A waveguide of width 4 with two bulges

x | 0 | 2 | 3 | 6 | 10 | 14 | 18
ceiling | 4 | 7 | 4 | 3 | 4 | 7 | 4
floor | 0 | 0 | 0 | 0 | 0 | 0 | 0

Two hard walls run straight between these heights, and level beyond them. Bound the eigenvalues λₙ of −∇² below the continuum.

Bounds are rounded outwards (lower ones down, upper ones up), and all levels with the potential V are rounded down. Gaps and percentages come from the printed numbers, and those over 300% keep two significant digits.

The continuum's edge is π²/16 = 0.6168503. A cross-section of width w costs at least V = π²/w², so the lowest level of −f″ + Vf is a lower bound. Trial states f(x) times the local transverse ground state instead see W = V + (π²(a² + ab + b²)/3 + (a − b)²/4)/w², where a and b are the floor's and ceiling's slopes. So every level of −f″ + Wf is an upper bound (Born–Huang).

x | w | a, b | Ww²
0 to 2 | 4 to 7 | 0, 3/2 | 7π²/4 + 9/16 = 17.83
2 to 3 | 7 to 4 | 0, −3 | 4π² + 9/4 = 41.73
3 to 6 | 4 to 3 | 0, −1/3 | 28π²/27 + 1/36 = 10.26
6 to 10 | 3 to 4 | 0, 1/4 | 49π²/48 + 1/64 = 10.09
10 to 14 | 4 to 7 | 0, 3/4 | 19π²/16 + 9/64 = 11.86
14 to 18 | 7 to 4 | 0, −3/4 | 19π²/16 + 9/64 = 11.86

At the energy edge − κ², the solution that decays on the left starts with f′/f = κ. By Sturm, a level lies lower exactly if f has a node or ends with f′/f < −κ. In unit steps, integrate with each step's least V at κ = 0.53, and with its largest W at κ = 0.36. The integration carries unrounded values.

to x | w there | least V | f′/f | largest W | f′/f
1 | 11/2 | 0.326 | 0.340 | 1.115 | 0.679
2 | 7 | 0.201 | 0.147 | 0.590 | 0.470
3 | 4 | 0.201 | 0.005 | 2.608 | 1.377
4 | 11/3 | 0.617 | 0.261 | 0.763 | 0.720
5 | 10/3 | 0.734 | 0.498 | 0.924 | 0.676
6 | 3 | 0.888 | 0.680 | 1.140 | 0.780
7 | 13/4 | 0.934 | 0.753 | 1.121 | 0.793
8 | 7/2 | 0.806 | 0.702 | 0.955 | 0.710
9 | 15/4 | 0.702 | 0.632 | 0.824 | 0.618
10 | 4 | 0.617 | 0.563 | 0.718 | 0.528
11 | 19/4 | 0.437 | 0.428 | 0.741 | 0.513
12 | 11/2 | 0.326 | 0.293 | 0.526 | 0.366
13 | 25/4 | 0.253 | 0.159 | 0.392 | 0.194
14 | 7 | 0.201 | 0.016 | 0.304 | −0.001
15 | 25/4 | 0.201 | −0.123 | 0.304 | −0.197
16 | 11/2 | 0.253 | −0.239 | 0.392 | −0.372
17 | 19/4 | 0.326 | −0.328 | 0.526 | −0.527
18 | 4 | 0.437 | −0.336 | 0.741 | −0.569

The first ends above −0.53 with no node, so no level is below 0.3359. The second ends below −0.36, so λ₁ ≤ 0.4873. These and finer steps give these levels, where with V only the first is a bound:

step | levels with V | with W
1 | 0.3418, 0.4690, 0.5950 | 0.4833
1/4 | 0.3655, 0.5176, 0.615934 | 0.4427
1/32 | 0.3735, 0.5351 | 0.4325

Cutting off a lead 1.5 widths down with a Robin wall of coefficient κ leaves a tail that costs at least its threshold minus κ². So λₙ is at least the smaller of that and the cut region's n-th level, which finite elements bound by Lehmann–Goerisch. The same functions, with tails that decay at the rate κ, give upper bounds. Binding is the edge minus the upper bound.

n | κ | lower | upper | binding/edge | gap/binding
1 | 0.4547 | 0.410019 | 0.410020 | 33.5% | 0.00048%
2 | 0.08801 | 0.609061 | 0.609094 | 1.26% | 0.43%

Neumann cuts at x = 0 and 18 leave level 3 at or above 0.6673, so exactly two levels lie below the edge. Of the binding energies of the first two, in steps of 1/32, V gives 118% and 1100%, and W gives 89% and nothing.